Exactly solvable pieces for the mixed-spin (1/2, 1) Heisenberg model on a modulated ruby lattice, J = (1, 3/4, 2/3)

Spins 1/2 (A sites) and 1 (B sites) sit on an infinite ruby lattice with a periodic pattern of couplings. Its 2D cell has six sites (A1 to A3, B1 to B3), and B2(0,−1) is B2 shifted by (0,−1) cells. Each cell's twelve bonds form three symmetry classes:
class 1, J₁ = 1: A1–A2, A1–A3, A2–A3 (making triangles)
class 2, J₂ = 3/4: B1–B2, B1–B3, B2–B3 (making triangles)
class 3, J₃ = 2/3: A1–B1, A1–B2(0,−1), A2–B2(−1,0), A2–B3, A3–B1(−1,0), A3–B3(0,−1) (making hexagons)
H = Σ J Sᵢ·Sⱼ counts each bond once, with ħ = 1. Bound the ground-state energy per site, e.

Decimal bounds are rounded outwards (lower ones down, upper ones up). Gaps and percentages come from the printed numbers.

Let cₖ be the mean of ⟨S·S⟩ over class k. The classes have 1/2, 1/2 and 1 bonds per site, so e = (1/2)c₁ + (3/8)c₂ + (2/3)c₃. An operator inequality on a small piece, averaged over its symmetry copies, constrains c₁, c₂ and c₃ in any state. Minimizing e under such constraints gives a lower bound. A piece's sites are numbered as listed, and a sum of spins shares its letter with its quantum number.

Single bonds allow −3/4 ≤ c₁ ≤ 1/4 for spins 1/2 and 1/2, −2 ≤ c₂ ≤ 1 for spins 1 and 1 and −1 ≤ c₃ ≤ 1/2 for spins 1/2 and 1, so e ≥ −43/24, with the optimum c = (−3/4, −2, −1).

Stars.
(a) On the three-arm star {A1, A2, A3, B1}, K = S₂+S₃+S₄ and T = S₁+K give S₁·K = (1/2)T(T+1) − (1/2)K(K+1) − 3/8, with minimum −3/2 at (K, T) = (2, 3/2) (next −1 at (1, 1/2), then 0 at (0, 1/2)). Its bonds 1–2, 1–3 (class 1) and 1–4 (class 3) give 2c₁ + c₃ ≥ −3/2, which the last optimum's −5/2 violates.
(b) On the three-arm star {B1, A1, B2, B3}, K = S₂+S₃+S₄ and T = S₁+K give S₁·K = (1/2)T(T+1) − (1/2)K(K+1) − 1, with minimum −7/2 at (K, T) = (5/2, 3/2) (next −5/2 at (3/2, 1/2)). Its bonds 1–3, 1–4 (class 2) and 1–2 (class 3) give 2c₂ + c₃ ≥ −7/2, which the last optimum's −5 violates.
(c) On the four-arm star {A1, A2, A3, B1, B2(0,−1)}, K = S₂+S₃+S₄+S₅ and T = S₁+K give S₁·K = (1/2)T(T+1) − (1/2)K(K+1) − 3/8, with minimum −2 at (K, T) = (3, 5/2) (next −3/2 at (2, 3/2), then −1 at (1, 1/2)). Its bonds 1–2, 1–3 (class 1) and 1–4, 1–5 (class 3) give 2c₁ + 2c₃ ≥ −2, which the last optimum's −7/2 violates.
By (a), (b) and (c), e = (1/48)(2c₁ + c₃) + (3/16)(2c₂ + c₃) + (11/48)(2c₁ + 2c₃) ≥ −1/32 − 21/32 − 11/24 = −55/48, now at c = (−1/2, −3/2, −1/2).

Simplices.
(d) On the triangle {B1, B2, B3}, T = S₁+S₂+S₃ gives S₁·S₂ + S₁·S₃ + S₂·S₃ = (1/2)T(T+1) − 3, with minimum −3 at T = 0 (next −2 at 1, then 0 at 2). Its three bonds of class 2 give 3c₂ ≥ −3, which the last optimum's −9/2 violates.
The new optimum also rests on a piece of an earlier kind.
(e) On the two-arm star {A1, B1, B2(0,−1)}, K = S₂+S₃ and T = S₁+K give S₁·K = (1/2)T(T+1) − (1/2)K(K+1) − 3/8, with minimum −3/2 at (K, T) = (2, 3/2) (next −1 at (1, 1/2), then 0 at (0, 1/2)). Its two bonds of class 3 give 2c₃ ≥ −3/2, which the last optimum's −1 satisfies.
By (e), (c) and (d), e = (1/12)(2c₃) + (1/4)(2c₁ + 2c₃) + (1/8)(3c₂) ≥ −1/8 − 1/2 − 3/8 = −1, now at c = (−1/4, −1, −3/4).

Complete multipartite pieces gain nothing, as c = (−1/4, −1, −3/4) still satisfies the one inequality kept for these pieces: c₁ + c₂ + 2c₃ ≥ −15/4, from equal weights on the square {A1, B3, A2, B1} (opposite corners first).

Pieces with weighted inner bonds.
(f) On the 5-site piece {A1, B1, B2(0,−1), A2, A3}, K = S₄+S₅, L = S₂+S₃+K and T = S₁+L give 2S₁·L + S₄·S₅ = T(T+1) − L(L+1) + (1/2)K(K+1) − 3/2, with minimum −15/4 at (K, L, T) = (0, 2, 3/2) and (1, 3, 5/2) (next −11/4 at (0, 1, 1/2) and (1, 2, 3/2)). Its bonds 1–4, 1–5, 4–5 (class 1) and 1–2, 1–3 (class 3), counted with their weights, give 5c₁ + 4c₃ ≥ −15/4, which the last optimum's −17/4 violates.
(g) On the 5-site piece {B1, A1, A3(1,0), B2, B3}, K = S₄+S₅, L = S₂+S₃+K and T = S₁+L give 2S₁·L + S₄·S₅ = T(T+1) − L(L+1) + (1/2)K(K+1) − 4, with minimum −7 at (K, L, T) = (1, 2, 1) and (2, 3, 2) (next −6 at (0, 1, 0)). Its bonds 1–4, 1–5, 4–5 (class 2) and 1–2, 1–3 (class 3), counted with their weights, give 5c₂ + 4c₃ ≥ −7, which the last optimum's −8 violates.
The new optimum also rests on a piece of an earlier kind.
(h) On the triangle {A1, A2, A3}, T = S₁+S₂+S₃ gives S₁·S₂ + S₁·S₃ + S₂·S₃ = (1/2)T(T+1) − 9/8, with minimum −3/4 at T = 1/2 (next 3/4 at 3/2). Its three bonds of class 1 give 3c₁ ≥ −3/4, which the last optimum's −3/4 just meets.
By (h), (f) and (g), e = (1/72)(3c₁) + (11/120)(5c₁ + 4c₃) + (3/40)(5c₂ + 4c₃) ≥ −1/96 − 11/32 − 21/40 = −211/240, now at c = (−1/4, −9/10, −5/8).

Trial states give upper bounds.
Point the spins in a plane, with A1 at 0°, A2 at 120°, A3 at 240°, B1 at 180°, B2 at 60°, B3 at 300°, and turn them by 120° and 240° per cell along the two axes. Then c₁ = (1/4)cos 120°, c₂ = cos 120° and c₃ = (1/2)cos 180°, so e ≤ −7/12 < −0.5833.
Put A2 and B1 down and A1, A3, B2 and B3 up, reversing with each step along the second axis. Then 2 of 3, 2 of 3 and 6 of 6 bonds are antiparallel, so c = (−1/12, −1/3, −1/2) and e ≤ −1/2 = −0.5.
On each antiparallel bond, with i up and j down, now apply exp(−2iθ SˣᵢSʸⱼ), and write s = sin θ, u = cos θ. These gates commute, and a partner of spin S shortens a site's mean spin by u^(2S). Summing 2S over a site's partners gives m = 5 (A1, A3), 6 (A2, B1) and 4 (B2, B3). With g = uᵐ⁻¹, a gated bond's ⟨S·S⟩ is multiplied by gᵢgⱼ + s(gᵢ + gⱼ), and any other's by u^(2S) for each partner that its ends don't share:
  c₁ = (1/12)u⁸ − (1/6)u⁹ − (1/6)su⁴ − (1/6)su⁵
  c₂ = (1/3)u⁴ − (2/3)u⁸ − (2/3)su³ − (2/3)su⁵
  c₃ = −(1/6)u⁷ − (1/6)u⁸ − (1/6)u⁹ − (1/3)su³ − (1/3)su⁴ − (1/3)su⁵
At s = 0.24, c ≈ (−0.1319, −0.5141, −0.6077) and e ≤ −0.6638.
Or isolate the bond {A1, A2} and the triangle {B1, B2, B3}, repeated in every cell, and leave the other spin unpolarized. Rotation-averaged ground states make all other bonds vanish. On {B1, B2, B3}, T = S₁+S₂+S₃ gives (3/4)(S₁·S₂ + S₁·S₃ + S₂·S₃) = (3/8)T(T+1) − 9/4, with minimum −9/4 at T = 0. So e ≤ (−3/4 − 9/4)/6 = −1/2 = −0.5.

Each row keeps the pieces above it, except in the last column. Gaps run from the exact fractions above to the −0.6638 of the gated state, relative to its magnitude.
pieces added | inequalities kept for these pieces (the strongest for each left side) | e ≥ | gap | e ≥ from these and single bonds
single bonds | 6 | −1.7917 | 170% | −1.7917
stars | 9 | −1.1459 | 73% | −1.1459
simplices | 2 | −1.0000 | 51% | −1.1667
complete multipartite pieces | 1 | −1.0000 | 51% | −1.4584
pieces with weighted inner bonds | 15 | −0.8792 | 32% | −0.8834
The last column also rests on:
  3c₂ + 2c₃ ≥ −4, from weights 1 (1–2, 1–3, 1–4, 1–5, 4–5) on the 5-site piece {B1, A1, A3(1,0), B2, B3}
  for simplices, e = (2/3)c₃ + (1/6)(3c₁) + (1/8)(3c₂) ≥ −2/3 − 1/8 − 3/8 = −7/6
  for complete multipartite pieces, e = (1/6)c₁ + (1/24)c₂ + (1/3)(c₁ + c₂ + 2c₃) ≥ −1/8 − 1/12 − 5/4 = −35/24
  for pieces with weighted inner bonds, e = (1/12)(3c₂ + 2c₃) + (1/10)(5c₁ + 4c₃) + (1/40)(5c₂ + 4c₃) ≥ −1/3 − 3/8 − 7/40 = −53/60
Of the inequalities kept in all rows together, 17 aren't printed above, as no bound in the table needs them.

So −0.8792 ≤ e ≤ −0.6638. The gated state leaves slack 0.3543 in (h), 0.6597 in (f) and 1.9987 in (g). Multiplied by 1/72, 11/120 and 3/40, that is 2%, 28% and 70% of the gap of 0.2154. With e ≤ −0.6638, single bonds and the lettered inequalities force c₁ ≥ −0.250; −1.000 ≤ c₂ ≤ −0.236; −0.750 ≤ c₃ ≤ −0.245.

Varying J₂ alone needs no new inequality. The bound is then a broken line:
J₂ | optimal c | e ≥
0 to 2/3 | (−3/20, −4/5, −3/4) | −23/40 − (2/5)J₂
2/3 to 5/3 | (−1/4, −9/10, −5/8) | −13/24 − (9/20)J₂
5/3 to 2 | (−1/4, −1, −1/2) | −11/24 − (1/2)J₂